One qubit and two modes with transverse and tilted coupling

With Pauli matrices X, Y, Z and untruncated oscillators a and b, in units of a's quantum,
H = 0.5Z + a†a + 1.5b†b + 0.5X(a + a†) + (0.8X + 0.4Z)(b + b†).
Bound the ground energy E from below, by sums of squares and by constraints on the ground state's moments.

Bounds are rounded outwards (lower ones down, upper ones up). Gaps and percentages come from the printed numbers, unless stated otherwise.

H is real. A Ritz state with up to 10 quanta gives E ≤ −1.04834784, which is S ≈ 0.548 below the uncoupled level at −0.500. Dropping the squares A†A with A = 0.5X + a and 1.5A†A with A = (8/15)X + (4/15)Z + b leaves −47/60 + 0.5Z, so E ≥ −1.2834, a gap of 0.43 S.

Any other squares A†A may be dropped too, if what remains acts on the qubit alone. Letting A combine a, a†, b, b† and qubit operators of the same symmetry gives −1.1036, closing 76% of that gap. Further terms in A, the best pair first, with the runners-up in brackets:
Zb and Zb†: −1.0832, 85% closed (in their place, the pair with Za would reach about −1.0837 and that with Xb −1.0870).
iYb and iYb†: −1.0656, 93% closed (in their place, the pair with Xa would reach about −1.0709 and that with iYa −1.0751).
Za and Za†: −1.0609, 95% closed (in their place, the pair with iYa would reach about −1.0622 and that with Xb −1.0622).
iYa and iYa†: −1.0546, 97% closed (in their place, the pair with Xb would reach about −1.0559 and that with Xa −1.0601).

Pruned and rounded, such a certificate is H = R + Σ Qᵢⱼvᵢ†vⱼ, with Q positive semidefinite and given by its lower triangle:
v = (1, X, iY, Z, a, a†, iYb, iYb†, Zb, Zb†),
Q = [0.035; −0.056, 0.384; 0.082, −0.203, 0.305; 0.047, −0.135, 0.023, 0.239; 0.021, 0.421, −0.069, 0.052, 0.964; −0.021, 0.079, −0.069, −0.052, 0, 0.036; 0.081, −0.203, −0.003, 0.373, −0.027, −0.041, 0.715; 0.011, −0.074, 0.047, 0.035, −0.041, −0.027, 0.021, 0.024; 0.102, −0.024, 0.312, −0.098, 0.042, 0.008, −0.033, −0.029, 0.709; 0.021, −0.094, 0.08, 0.054, −0.008, −0.042, 0.029, 0.033, −0.021, 0.052].
Expanding reproduces H's terms with oscillators, for example:
Xa: 0.421 + 0.079 = 0.5
Xb: 0.312 + 0.08 + 0.373 + 0.035 = 0.8
Zb: 0.102 + 0.021 + 0.203 + 0.074 = 0.4
a†a: 0.964 + 0.036 = 1
b†b: 0.715 + 0.024 + 0.709 + 0.052 = 1.5
a: 0.021 − 0.021 = 0
b: −0.003 + 0.047 − 0.098 + 0.054 = 0
iYa: 0.069 − 0.069 = 0
Za: 0.052 − 0.052 = 0
iYb: 0.081 − 0.011 + 0.024 − 0.094 = 0
What remains is R = −1.075, so E ≥ −1.075. This short version closes 89% of the first gap.

Allowing every A that is linear in the oscillators is the same as minimizing ⟨H⟩ over moments of degree 2 with all ⟨A†A⟩ ≥ 0, and gives −1.0546. An eigenstate also has ⟨[H, O]⟩ = 0, which that optimum violates. Of the most violated cases, these four gain most, with shares from unrounded bounds:
[H, Zb] = −0.4 − 0.8iY − 1.5Zb − i(Yab + Ya†b) − 1.6i(Yb² + Yb†b) has the mean 0.031. Imposed alone, it closes 3.9% of what is left.
[H, Za] = −0.5iY − Za − i(Ya² + Ya†a) − 1.6i(Yab + Yb†a) has the mean 0.024. Imposed alone, it closes 2.9% of what is left.
[H, iYa] = −0.5Z + Xa − iYa − Za² − Za†a + 0.8(Xab + Xb†a) − 1.6(Zab + Zb†a) has the mean 0.027. Imposed alone, it closes 1.6% of what is left.
[H, iYb] = 0.4X − 0.8Z + Xb − 1.5iYb − Zab − Za†b + 0.8(Xb² + Xb†b) − 1.6(Zb² + Zb†b) has the mean 0.032. Imposed alone, it closes 1.3% of what is left.
A ground state has ⟨O†[H, O]⟩ ≥ 0 as well, since O cannot lower its energy. The cases that limit the fourth moments are
O = a²: ⟨Xa†²a + 2a†²a²⟩ ≤ 0.
O = ab: ⟨0.8Xa†b†a + 0.4Za†b†a + 0.5Xa†b†b + 2.5a†b†ab⟩ ≤ 0.
O = b²: ⟨1.6Xb†²b + 0.8Zb†²b + 3b†²b²⟩ ≤ 0.

In the table O runs over the products whose commutator fits the degree, and ⟨Oᵢ†[H, Oⱼ]⟩ is a positive matrix.
constraints | moments | lower bound | gap/S | time
degree 2: squares | 32 | −1.0546 | 0.011 | 10 ms
and [H, O] | 32 | −1.0524 | 0.0074 | 10 ms
and O†[H, O] | 32 | −1.0524 | 0.0074 | 20 ms
degree 4: squares alone | 145 | −1.0546 | 0.011 | 80 ms
and O†[H, O] for O = a², ab, b² | 145 | −1.04849 | 2.6e-4 | 70 ms
and [H, O] | 145 | −1.048425 | 1.4e-4 | 70 ms
and O†[H, O] | 145 | −1.04834800 | 2.9e-7 | 0.1 s
Squares of degree 4 alone gain nothing, as their quartic terms cannot cancel. The solver's residuals are bounded with the ground state's ‖aᵏψ‖ ≤ 0.5ᵏ and ‖bᵏψ‖ ≤ 0.8ᵏ, which follow from taking those powers for O. Maximizing ⟨H⟩ under the last row's constraints gives E ≤ −1.0483465 with no trial state.

With ⟨H⟩ held below the Ritz bound, the sixth row encloses these moments of the equal mixture of ground states:
moment | first row's optimum (uncertified) | proved
⟨Z⟩ | −0.686 | [−0.6916, −0.6913]
⟨Xa⟩ | −0.331 | [−0.3188, −0.3186]
⟨Xb⟩ | −0.438 | [−0.4286, −0.4283]
⟨Zb⟩ | −0.278 | [−0.2820, −0.2816]
⟨a²⟩ | 0.166 | [0.1593, 0.1594]
⟨a†a⟩ | 0.128 | [0.1195, 0.1197]
⟨b†b⟩ | 0.277 | [0.2714, 0.2718]